Bazley's bounds for two particles on a sphere, with van der Waals repulsion

Two spin-½ fermions on the surface of a sphere in ℝ³ have H = −½(∇₁² + ∇₂²) + V, with V = 80/r⁶ along the chord r, for unit radius. E is the lowest level of symmetry ¹Fᵉ, whose states are functions of r times (ζ₁z₂ − ζ₂z₁)(ζ₁² − ζ₂²), with ζ = x + iy.

Bounds are rounded outwards (lower ones down, upper ones up). Gaps come from the printed numbers.

Write the state as f(r) times the free state with orbital momenta 1 and 3. On f, H = 7 + K + V, and means ⟨…⟩ have the weight r⁵(4 − r²)² on [0, 2]. Here Krᵏ = ¼k(k + 10) rᵏ − k(k + 4) rᵏ⁻², so Kr² = −12 + 6r². ⟨Krᵏ⟩ = 0 gives ⟨r²⟩ = 2, ⟨r⁴⟩ = 32/7, ⟨r⁶⟩ = 80/7, ⟨r⁸⟩ = 640/21 and ⟨r¹⁰⟩ = 256/3.

K has eigenfunctions f₀ = 1 and f₁ = 1 − (1/2)r², at 0 and 6, and ⟨f₁²⟩ = ⟨1 − r² + (1/4)r⁴⟩ = 1 − 2 + 8/7 = 1/7. If P projects on the first n, Schwarz's inequality gives Bazley's V ≥ P(PV⁻¹P)⁻¹P. K plus this smaller operator is an n × n matrix with all other levels untouched, so its levels are lower bounds. V⁻¹ = r⁶/80 needs
⟨f₀|r⁶|f₀⟩ = ⟨r⁶⟩ = 80/7
⟨f₀|r⁶|f₁⟩ = ⟨r⁶ − (1/2)r⁸⟩ = 80/7 − 320/21 = −80/21
⟨f₁|r⁶|f₁⟩ = ⟨r⁶ − r⁸ + (1/4)r¹⁰⟩ = 80/7 − 640/21 + 64/3 = 16/7.
Normalized, V⁻¹ ≈ [[0.1429, −0.1260], [−0.1260, 0.2000]], which is inverted before rounding.
n = 1 gives the level 80/(80/7) ≈ 7.000, but f₁ stays at 6, so only E − 7 ≥ 6.
For n = 2, inverting and adding K gives [[15.7500, 9.9216], [9.9216, 17.2500]], with lowest eigenvalue 16.5 − √(0.75² + 9.9216²) ≈ 6.550 < 14, so E − 7 ≥ 6.550.

Against the weight's r⁵, ⟨r⁻⁶⟩ diverges, so first-order theory gives no upper bound. Here are the bounds on E − 7, with gaps relative to V's shift of this level, about 6.87.
n | lower | below the final upper bound
1 | 6.000 | 13%
2 | 6.550 | 4.7%
4 | 6.8687 | 0.038%
8 | 6.871293 | 0.00051%
16 | 6.871327736 | 8.6×10⁻⁷%
32 | 6.871327753 | 6.1×10⁻⁷%
Inner projections and Rayleigh–Ritz on 16 powers of r, odd ones included and the trial ones starting at r (0.12 s), give 6.871327719 ≤ E − 7 ≤ 6.871327795. Altogether 13.871327753 ≤ E ≤ 13.871327795.